Weighted clusters for the transverse-field Ising ferromagnet on the rhombus-decorated tungsten carbide net, h = 2

Spins 1/2 with Pauli matrices X, Y, Z sit on the infinite tungsten carbide net with every bond replaced by two paths of two bonds. Its 3D cell has 14 sites (A1, A2, B1 to B12), and B7(−1,0,0) is B7 shifted by (−1,0,0) cells. Each cell's 24 bonds are equivalent, with J = −1: A1–B1, A1–B2, A1–B3, A1–B4, A1–B5, A1–B6, A1–B7(−1,0,0), A1–B8, A1–B9(−1,0,1), A1–B10, A1–B11(0,0,1), A1–B12, A2–B1, A2–B2, A2–B3(0,0,−1), A2–B4(0,−1,−1), A2–B5(1,0,−1), A2–B6(0,−1,−1), A2–B7, A2–B8(0,−1,0), A2–B9, A2–B10(0,−1,0), A2–B11, A2–B12(1,0,0).
H = Σ J ZᵢZⱼ − h Σ Xᵢ counts each bond once, with h = 2. Bound the ground-state energy per site, e.

Bounds are rounded outwards (lower ones down, upper ones up). Gaps and percentages come from the printed numbers.

Let z be the mean of ⟨ZZ⟩ over the bonds and x(A), x(B) those of ⟨X⟩ over each letter's sites. Then e = −(12/7)z − (2/7)x(A) − (12/7)x(B). A site's X term anticommutes with its half of its bonds, of norm 6 at an A site and 1 at a B site. Their squares add, so e ≥ −(1/7)√(2² + 6²) − (6/7)√(2² + 1²) ≥ −2.8202.

Any state bounds e from above. These repeat a unit along the given cell vectors, perhaps with commuting or disjoint gates on top, so that interval arithmetic can evaluate them on the infinite lattice.
optimized unit | repeated by | e ≤
14 unentangled spins | (1,0,0) (0,1,0) (0,0,1) | −2.4578
14 spins with 24 commuting gates exp(−iθSᶻSᶻ), one a bond, in local axes | (1,0,0) (0,1,0) (0,0,1) | −2.4603
two 14-site clusters | (1,1,−1) (1,0,0) (0,1,1) | −2.4593
two 14-site clusters joined by four 4-site gates | (1,1,−1) (1,0,0) (0,1,1) | −2.4601

For Anderson's cluster bound, spread one cell's total couplings, −24 for z, −4 for x(A) and −24 for x(B), over the matching terms in a cluster, to make an operator W. Averaged over its symmetry copies, ⟨W⟩ = 14e in the ground state, so e ≥ λ/14 for its lowest eigenvalue λ. The weights can be tuned, and other terms added with weights that cancel over equivalent places, since neither changes that average. These are six of 50 clusters tried with tuned weights, each the best trade-off of bound and simplicity in its size range, except IV, picked as a weaker contrast:
I, a bond with three of its twelve neighbours: A1, B1, A2, B10, B7(−1,0,0)
II, a bond with five of its twelve neighbours: A1, B1, A2, B10, B7(−1,0,0), B4, B5
III, B1 with its two neighbours and six further sites: B1, A1, A2, B3, B3(0,0,−1), B11, B11(0,0,1), A1(0,0,−1), A2(0,0,1)
IV, A1 with eight of its twelve neighbours: A1, B4, B5, B6, B9(−1,0,1), B8, B12, B10, B7(−1,0,0)
V, a bond with eight of its twelve neighbours and one further site: A1, B1, A2, B2, B3, B11(0,0,1), B10, B7(−1,0,0), B4, B5, A2(0,0,1)
VI, A1 with its twelve neighbours: A1, B1, B2, B3, B4, B5, B6, B8, B10, B12, B7(−1,0,0), B11(0,0,1), B9(−1,0,1)

The table has certified lower bounds on e, with the number of free weights in brackets. The gap is from a row's best bound to the best trial state's energy, relative to that energy's magnitude, 2.4603.
cluster | sites | bonds | equal weights | tuned weights | added pair terms | added three-site terms | gap | seconds
I | 5 | 4 | −2.5445 | −2.4926 (4) | −2.4924 (11) | −2.4924 (22) | 1.3% | 0.1
II | 7 | 6 | −2.5351 | −2.4802 (6) | −2.4798 (21) | −2.4798 (69) | 0.79% | 0.6
III | 9 | 10 | −2.4782 | −2.4724 (7) | −2.4709 (30) | −2.4708 (161) | 0.43% | 8
IV | 9 | 8 | −2.4821 | none free | none free | none free | 0.89% | <0.1
V | 11 | 12 | −2.5168 | −2.4660 (7) | −2.4656 (30) | −2.4655 (145) | 0.21% | 47
VI | 13 | 12 | −2.4669 | none free | none free | not run | 0.27% | 1
On V, tuned weights close 90% of the gap from −2.5168, added pair terms 0.71% and added three-site terms 0.18%.

Number the sites of V from 1 to 11. Each row's terms share its weight evenly.
for | terms | equal weight | mean in a ground state of that W | tuned weight
z | 1–2, 1–5 | −4 | 0.736 | −5.9
z | 1–4, 1–6 | −4 | 0.736 | −5.9
z | 1–7, 1–8, 1–9, 1–10 | −8 | 0.536 | −7.8
z | 2–3, 5–11 | −4 | 0.696 | −2.2
z | 3–4, 6–11 | −4 | 0.696 | −2.2
x(A) | 1 | −4/3 | 0.200 | −3.4
x(A) | 3, 11 | −8/3 | 0.495 | −0.6
x(B) | 2, 5 | −6 | 0.650 | −8.1
x(B) | 4, 6 | −6 | 0.650 | −8.1
x(B) | 7, 8, 9, 10 | −12 | 0.842 | −7.8
Equal weights let z be 0.536 on 1–7 but 0.736 on the equivalent 1–4. Tuning gives these two terms the weights −2.0 and −3.0, and both means become 0.657 in a mixture of the tuned W's lowest states. With these rounded weights, interval Cholesky factorization proves W ≥ −34.5237, so e ≥ −2.4660.

The best lower bound is the table's entry for V with added three-site terms, whose certificate isn't printed. So −2.4655 ≤ e ≤ −2.4603, which is 0.0025 to 0.0077 below the unentangled state's −2.4578. Quantum Monte Carlo on 896 sites at temperature 1/10 gives an uncertified −2.4614 ± 0.0004.
uncertified mean | optimum of cluster V | best trial state | difference × coefficient in e
z | 0.6583 | 0.6731 | −0.0254
x(A) | 0.2914 | 0.2503 | 0.0117
x(B) | 0.7312 | 0.7204 | 0.0185
The last column adds up to 0.0048, which differs from cluster V's gap of 0.0052 owing to rounding.

Retuning cluster V, without added terms, at other values of h gives these bounds, beside its uncertified means:
h | e ≥ | z | x(A) | x(B)
0.5 | −1.7686 | 0.97 | 0.04 | 0.24
1 | −1.9236 | 0.89 | 0.10 | 0.45
1.5 | −2.1613 | 0.78 | 0.17 | 0.61
2.5 | −2.8292 | 0.51 | 0.48 | 0.83
3 | −3.2424 | 0.38 | 0.66 | 0.90
4 | −4.1560 | 0.22 | 0.85 | 0.96
Used as a trial state at another h, the original ground state has energy e + (−(1/7)x(A) − (6/7)x(B))(h − 2), which can't be below that row's bound. Since e ≤ −2.4603, h = 2.5 gives (1/7)x(A) + (6/7)x(B) ≤ (−2.8292 + 2.4603)/(−0.5) ≤ 0.738 and h = 1.5 gives (1/7)x(A) + (6/7)x(B) ≥ (−2.1613 + 2.4603)/0.5 ≥ 0.598.